Three spinless fermions in a tilted quartic well, in one dimension

Three spinless fermions (ħ = m = 1) move in the continuum on the whole line, in the potential v(x) = 0.05x⁴ − 0.1x² + 0.2x. They have the Gaussian repulsion w(r) = 2 exp(−r²). E is the lowest level, and E′ the second level.

Bounds, including those on v, orbital energies and Onsager's cost, are rounded outwards (lower ones down, upper ones up). Tabulated gaps come from the printed numbers.

Cutting the line at ±5 with Neumann conditions can only lower E, and v ≥ 27.750 outside. With one, two or three particles out there, their repulsion dropped and the rest bounded as below, the energy is at least 0.938 + 27.750 = 28.688, 0.090 + 2 × 27.750 = 55.590 or 3 × 27.750 = 83.250. So a lower bound for |x| < 5 holds on the whole line, up to 28.688.

Inside the cuts, orbitals 1 to 5 have energies of at least 0.090, 0.679, 1.446, 2.352, 3.363. Dropping w gives E ≥ 0.090 + 0.679 + 1.446 = 2.215.

Onsager: w is positive definite, so the three particles with countercharges 0.8, 0.9 and 0.8 at −2, −0.25 and 1.5 have energy ≥ 0, self-terms included. In place of their repulsion, v gains 0.8w(|x + 2|) + 0.9w(|x + 0.25|) + 0.8w(|x − 1.5|), at a cost of ½(3 + 0.8² + 0.9² + 0.8²)w(0) + 1.44w(1.75) + 0.64w(3.5) ≤ 5.225. The new levels inside the cuts give E ≥ 1.784 + 2.256 + 2.938 − 5.225 = 1.753, worse than dropping w.

A preliminary trial state gives E ≤ 2.91. Bazley's inequality w ≥ P[P(w + c)⁻¹P]⁻¹P − c holds for any projection P and shift c > 0. If P keeps the orbital products with energy under the cutoff 2.91 + 3c, all others stay at or above 2.91, and a finite matrix gives the bound. Projected singly, the pairs in the orbitals (1,2,3), even or odd under exchange, would trade means for harmonic means:
pair | number | ⟨w⟩ | 1/⟨1/(w + 0.3)⟩ − 0.3
(1,2) odd | 1 | 0.600 − 0.383 ≈ 0.217 | 0.097
(1,3) odd | 1 | 0.561 − 0.263 ≈ 0.298 | 0.137
(2,3) odd | 1 | 0.588 − 0.309 ≈ 0.279 | 0.104
First order is about 2.215 + 0.217 + 0.298 + 0.279 ≈ 3.009. The cutoff 3.81 keeps two states and gives 2.651. The best trial state's main configurations in the first eight orbitals have these uncertified weights.
orbitals | energy | in that matrix's lowest state | in the best trial state
(1,2,3) | 0.090 + 0.679 + 1.446 = 2.215 | 0.9980 | 0.9543
(1,3,4) | 0.090 + 1.446 + 2.352 = 3.888 | left out | 0.0274
(1,2,5) | 0.090 + 0.679 + 3.363 = 4.132 | left out | 0.0082
(1,2,4) | 0.090 + 0.679 + 2.352 = 3.121 | 0.0020 | 0.0034
(2,3,4) | 0.679 + 1.446 + 2.352 = 4.477 | left out | 0.0015
(3,4,5) | 1.446 + 2.352 + 3.363 = 7.161 | left out | 0.0012
(1,4,5) | 0.090 + 2.352 + 3.363 = 5.805 | left out | 0.0010
all others | – | under 0.0005 | 0.0030

Rayleigh–Ritz with walls at ±5 gives upper bounds, and gaps are relative to w's effect, 0.687.
c | cutoff | Neumann states | lower | upper | gap | time
0.3 | 3.81 | 2 | 2.65 | 3.01 | 52% | 30 ms
0.7 | 5.01 | 6 | 2.77 | 2.93 | 23% | 30 ms
1.5 | 7.41 | 16 | 2.877 | 2.916 | 5.7% | 30 ms
3 | 11.91 | 53 | 2.9004 | 2.9034 | 0.44% | 30 ms
7 | 23.91 | 279 | 2.9023723 | 2.9023774 | 0.00074% | 70 ms
So 2.9023723 ≤ E ≤ 2.9023774. Even without w, the enclosures of the orbital energies would leave a gap of 3.6×10⁻⁶. The trial state has ⟨Σw⟩ ≈ 0.593 and largest natural occupations 0.999, 0.996, 0.995, 0.004.

The same method encloses the other states.
state | bound without w (inside the cuts) | main orbitals and weight | lower | upper | minus E
second level | 3.121 | (1,2,4), 94% | 3.8878441 | 3.8878520 | [0.9854667, 0.9854797]
third level | 3.888 | (1,3,4), 89% | 4.703839 | 4.703852 | [1.8014616, 1.8014797]

Other repulsions give:
w | E | E′ − E
0.2 exp(−r²) | [2.29448, 2.29450] | [0.91480, 0.91484]
0.5 exp(−r²) | [2.40729, 2.40730] | [0.92755, 0.92757]
exp(−r²) | [2.58436, 2.58438] | [0.94788, 0.94791]
3 exp(−r²) | [3.17963, 3.17964] | [1.01942, 1.01944]